Temple and Lehmann bounds for a Coulomb potential with core polarization in the p wave

In the continuum in three dimensions, H = −½∇² + V(r) in atomic units, with V(r) = −1/r − 10/(r² + 1)². Bound the lowest level E with ℓ = 1, using N-term polynomials in r times r² e^(−2.5r) or in r² times r² e^(−1.25r²) as reduced radial functions. Errors are relative to the binding energy.

Bounds are rounded outwards (lower ones down, upper ones up), and Temple's parameter ρ is rounded down. Errors and the gap come from the printed numbers.

Temple's bound, E ≥ ⟨H⟩ − σ²/(ρ − ⟨H⟩) with σ² = ⟨H²⟩ − ⟨H⟩², follows from (H − E)(H − ρ) ≥ 0. It needs a ρ above ⟨H⟩ and no higher than the rest of this sector's spectrum. Interval arithmetic shows V + 1/r² ≥ −0.2128 + 0.258422625/sinh²(0.89r) − 6.558588 sech²(0.89r). That Pöschl–Teller potential, a constant plus ½[α²s(s − 1)/sinh²(αr) − α²b(b + 1) sech²(αr)] with α = 0.89, s = 1.45 and b = 3.6, adds ½[−α²(b − s − 2n)²] to that constant for n nodes. It therefore has its second level at −0.2128 + ½[−(0.89·0.15)²] ≈ −0.222, so take ρ = −0.23. For reference, node counting gives −1.4645528 < E < −1.4645527. The tables give the N-term Ritz upper bound, that state's variance and Temple bound, and Lehmann's lower bound. Brackets give errors from the middle of the node count's interval.

For u = r² e^(−2.5r), Hu/u = 4/r − 3.125 − 10/(1 + r²)². ⟨1/r⟩ = 5/4 = 1.25 and ⟨1/(1 + r²)²⟩ ≈ 0.328957, so ⟨H⟩ ≈ −1.41457. The square is 16/r² − 25/r + 9.765625 − 80/(r(1 + r²)²) + 62.5/(1 + r²)² + 100/(1 + r²)⁴, so ⟨H²⟩ ≈ 33.33333 − 31.25000 + 9.76563 − 44.30372 + 20.55981 + 15.53283 ≈ 3.6379 and σ² ≈ 1.6369. Temple subtracts 1.6369/1.1846 ≈ 1.382.
With u normalized and ru added, the matrices of 1, H and H² are S ≈ [[1, 1], [1, 1.2]], H ≈ [[−1.41457, −1.53466], [−1.53466, −1.35467]] and G ≈ [[3.63789, 1.36049], [1.36049, 3.02795]]. From the unrounded entries, Ritz's equation is λ² − 0.0858867λ − 2.19461 ≈ 0. Lehmann's bound, the best Temple bound in the span, is the root below ρ of det(G − ρH − λ(H − ρS)), here λ² − 9.80677λ − 18.8104 ≈ 0.
N | Ritz | its σ² | its Temple bound | Lehmann
1 | −1.414 (3.5%) | 1.64 | −2.80 (91%) | −2.80 (91%)
2 | −1.439 (1.7%) | 0.777 | −2.09 (43%) | −1.65 (13%)
3 | −1.450 (0.99%) | 0.334 | −1.73 (18%) | −1.545 (5.5%)
4 | −1.46216 (0.16%) | 0.03924 | −1.495 (2.1%) | −1.476 (0.78%)
6 | −1.46438 (0.012%) | 0.0222 | −1.483 (1.3%) | −1.4722 (0.52%)
8 | −1.464464 (0.0061%) | 0.00850 | −1.4714 (0.47%) | −1.4661 (0.11%)
At N = 8 (2.8 s), the Ritz state's innermost 1% of probability carries 82% of σ², and its outermost 1% carries 1%. The node count's ρ = −0.15 would take Lehmann's bound to −1.4658 (0.085%).

For u = r² e^(−1.25r²), Hu/u = −1/r + 6.25 − 3.125r² − 10/(1 + r²)². ⟨1/r⟩ = 2√10/(3√π) ≈ 1.18942, ⟨r²⟩ = 1 and ⟨1/(1 + r²)²⟩ ≈ 0.320247, so ⟨H⟩ ≈ −1.26689. The square is 1/r² − 12.5/r + 39.0625 + 6.25r − 39.0625r² + 9.765625r⁴ + 20/(r(1 + r²)²) − 125/(1 + r²)² + 62.5r²/(1 + r²)² + 100/(1 + r²)⁴, so ⟨H²⟩ ≈ 1.66667 − 14.86770 + 39.06250 + 5.94708 − 39.06250 + 13.67188 + 9.26859 − 40.03089 + 14.04319 + 13.30045 ≈ 2.9993 and σ² ≈ 1.3943. Temple subtracts 1.3943/1.0369 ≈ 1.345.
Adding r²u gives S ≈ [[1, 1], [1, 1.4]], H ≈ [[−1.26689, −1.32344], [−1.32344, −0.570546]] and G ≈ [[2.99927, 3.11037], [3.11037, 6.46381]]. From the unrounded entries, Ritz's equation is λ² − 0.756749λ − 2.57172 ≈ 0. Lehmann's is λ² − 1.17588λ − 9.88844 ≈ 0.
N | Ritz | its σ² | its Temple bound | Lehmann
1 | −1.26 (14%) | 1.394 | −2.62 (79%) | −2.62 (79%)
2 | −1.26 (14%) | 1.40 | −2.62 (79%) | −2.62 (79%)
3 | −1.434 (2.1%) | 0.388 | −1.76 (20%) | −1.73 (18%)
4 | −1.434 (2.1%) | 0.394 | −1.77 (21%) | −1.71 (17%)
6 | −1.4577 (0.47%) | 0.143 | −1.58 (7.9%) | −1.554 (6.1%)
8 | −1.4625 (0.14%) | 0.0658 | −1.516 (3.5%) | −1.508 (3.0%)
At N = 8 (2.6 s), the Ritz state's innermost 1% of probability carries 56% of σ², and its outermost 1% carries 7%.

With ρ = −0.23, the tables give at best −1.4661 ≤ E ≤ −1.464464, a gap of 0.11%.